Barta's bound for the XXZ model on an 18-site fragment of the simple cubic lattice

For 18 spins 1/2, H = Σ (SᵢˣSⱼˣ + SᵢʸSⱼʸ + 2 SᵢᶻSⱼᶻ) over 27 bonds: 1–3, 1–6, 2–3, 2–7, 3–4, 3–8, 4–11, 5–6, 5–7, 6–8, 7–8, 7–10, 8–9, 8–11, 8–15, 9–12, 10–11, 11–12, 11–13, 11–16, 12–14, 12–17, 13–14, 13–18, 15–16, 16–17, 16–18. Bound the lowest energy E with total Sᶻ = 0, and the step from E to the lowest energy with Sᶻ = 1.

Bounds are rounded outwards (lower ones down, upper ones up) unless marked “about”, and the stars' minima are rounded down. Errors and the step's range come from the printed bounds.

Rotating the sublattice {1,2,4,5,8,10,12,13,16} by π about z (Marshall) makes every exchange element −1/2, so E ≥ min Hψ/ψ for any ψ > 0 on the 48,620 configurations with 9 spins down. If a counts antiparallel bonds, ψ = 1 has Hψ/ψ = 13.5 − 1.5a. As a is at most 27 and averages 27×2×9×9/(18×17) = 243/17, −27 ≤ E ≤ −7.941.

Take ψ = tᵃ with t = 1.32. Exchanging an antiparallel bond's spins adds −½t^(the change in a) to the diagonal energy. The worst configuration at each a:
a | configurations | down spins of the worst | Hψ/ψ
27 | 2 | {1,2,4,5,8,10,12,13,16} | −13.5 − ½(4t⁻³ + 12t⁻⁴ + 4t⁻⁶ + 2t⁻⁷ + 4t⁻⁸ + t⁻¹⁰) ≥ −17.116
24 | 8 | {1,2,4,6,8,10,12,13,16} | −10.5 − ½(t³ + 3t⁻² + 2t⁻³ + 11t⁻⁴ + 3t⁻⁶ + t⁻⁷ + 3t⁻⁸) ≥ −15.276
23 | 74 | {1,2,4,5,8,10,12,13,15} | −9.5 − ½(t⁴ + t⁻¹ + t⁻² + 3t⁻³ + 11t⁻⁴ + 2t⁻⁵ + 4t⁻⁶) ≥ −14.776
22 | 68 | {3,4,6,7,8,10,12,13,16} | −8.5 − ½(6 + 2t⁻¹ + 2t⁻³ + 9t⁻⁴ + t⁻⁷ + 2t⁻⁸) ≥ −14.355
21 | 172 | {1,2,4,5,9,10,12,13,16} | −7.5 − ½(t⁶ + 2t⁻¹ + 9t⁻² + 2t⁻³ + 5t⁻⁴ + t⁻⁵ + t⁻⁶) ≥ −14.963
20 | 592 | {1,2,4,5,8,10,11,12,16} | −6.5 − ½(t⁷ + 2 + 6t⁻² + 2t⁻³ + 6t⁻⁴ + t⁻⁵ + 2t⁻⁶) ≥ −14.450
19 | 1168 | {1,2,4,5,8,10,11,12,13} | −5.5 − ½(t⁸ + t + 1 + t⁻¹ + 5t⁻² + 2t⁻³ + 5t⁻⁴ + t⁻⁵ + 2t⁻⁶) ≥ −14.655
18 | 2228 | {2,3,5,6,8,11,12,13,16} | −4.5 − ½(t⁴ + t² + t + 7 + 2t⁻¹ + 6t⁻²) ≥ −13.529
17 | 4132 | {1,2,4,5,10,11,12,13,16} | −3.5 − ½(t¹⁰ + 4 + 4t⁻¹ + 8t⁻²) ≥ −17.341
16 | 5816 | {1,2,4,6,10,11,12,13,16} | −2.5 − ½(t⁸ + t³ + t² + t + 5 + 2t⁻¹ + 5t⁻²) ≥ −14.483
15 | 8080 | {1,4,5,9…13,16} | −1.5 − ½(t⁸ + t⁴ + 2t² + 5 + 4t⁻¹ + 2t⁻²) ≥ −13.958
14 | 7824 | {1,4,5,6,10,11,12,13,16} | −0.5 − ½(t⁸ + t⁵ + 4t² + 2 + 2t⁻¹ + 4t⁻²) ≥ −13.503
13 | 7568 | {1,4,5,10,11,12,13,16,17} | 0.5 − ½(t¹⁰ + 4t² + 4 + 4t⁻¹) ≥ −14.530
12 | 4960 | {3,4,6,8…13} | 1.5 − ½(t⁸ + 2t⁴ + 3t² + 2t + 2 + 2t⁻¹) ≥ −11.836
11 | 3714 | {1,4,5,6,10,11,12,16,17} | 2.5 − ½(t⁶ + 2t⁵ + 8t²) ≥ −11.122
10 | 1328 | {1,4,5,6,10…14} | 3.5 − ½(2t⁶ + t⁵ + t³ + 6t²) ≥ −10.171
9 | 740 | {1,2,3,6,7,8,9,14,15} | 4.5 − ½(t¹⁰ + 2t⁴ + 2t² + 2t + 2) ≥ −10.629
8 | 56 | {2,3,4,7…12} | 5.5 − ½(t⁶ + 2t⁵ + 3t⁴ + 2t²) ≥ −7.449
7 | 78 | {2…9,15} | 6.5 − ½(t⁸ + 4t⁴ + t² + t) ≥ −5.712
5 | 12 | {1,2,3,5…9,15} | 8.5 − ½(t¹⁰ + 4t⁴) ≥ −5.602
So E ≥ −17.341. Raising t worsens the row a = 17, and lowering it a = 27. Numerically, those values of a hold 0.61% and 71% of the true state's weight.

For comparison, a star of d bonds with Sᶻ = m has its lowest level at −Δ/4 − ½√((d+1)²/4 + (Δ² − 1)m²) if |m| ≤ (d − 1)/2, where Δ = 2 is the zz coupling. Its polarized states, at Δd/4, lie higher. H is the sum of the stars of 2, 3, 4 and 6 bonds around {1,2,4,5,8,10,12,13,16}, with the minima −0.5 − ½√(1.5² + 3×0.5²), −0.5 − ½√(2² + 3×1²), −0.5 − ½√(2.5² + 3×1.5²) and −0.5 − ½√(3.5² + 3×2.5²), so E ≥ −5×1.367 − 1.823 − 2×2.303 − 3.284 = −16.548.

The eigenvector certifies −14.94900 ≤ E ≤ −14.94899. Barta's and Rayleigh's bounds, each optimized, with parameters counted after symmetry and errors relative to that upper end:
  tᵃ (1 parameter, 0.1 s): −17.156 (15%) and −14.086 (5.8%)
  a factor per bond (8 parameters, 0.5 s): −15.738 (5.3%) and −14.331 (4.1%)
  + pairs at distance 2 (22 parameters, 0.8 s): −15.168 (1.5%) and −14.702 (1.7%)
  + all pairs (36 parameters, 1 s): −15.125 (1.2%) and −14.831 (0.79%)
Rayleigh's best t is about 2.077, and at its unrounded value Barta's bound is about −775.5.

With 8 spins down, such functions give [−14.053, −13.253]. So by them alone the step lies between −14.053 + 14.831 = 0.778 and −13.253 + 15.125 = 1.872. That sector's eigenvector certifies [−13.46163, −13.46162], and the two eigenvectors narrow the difference to [1.48736, 1.48738].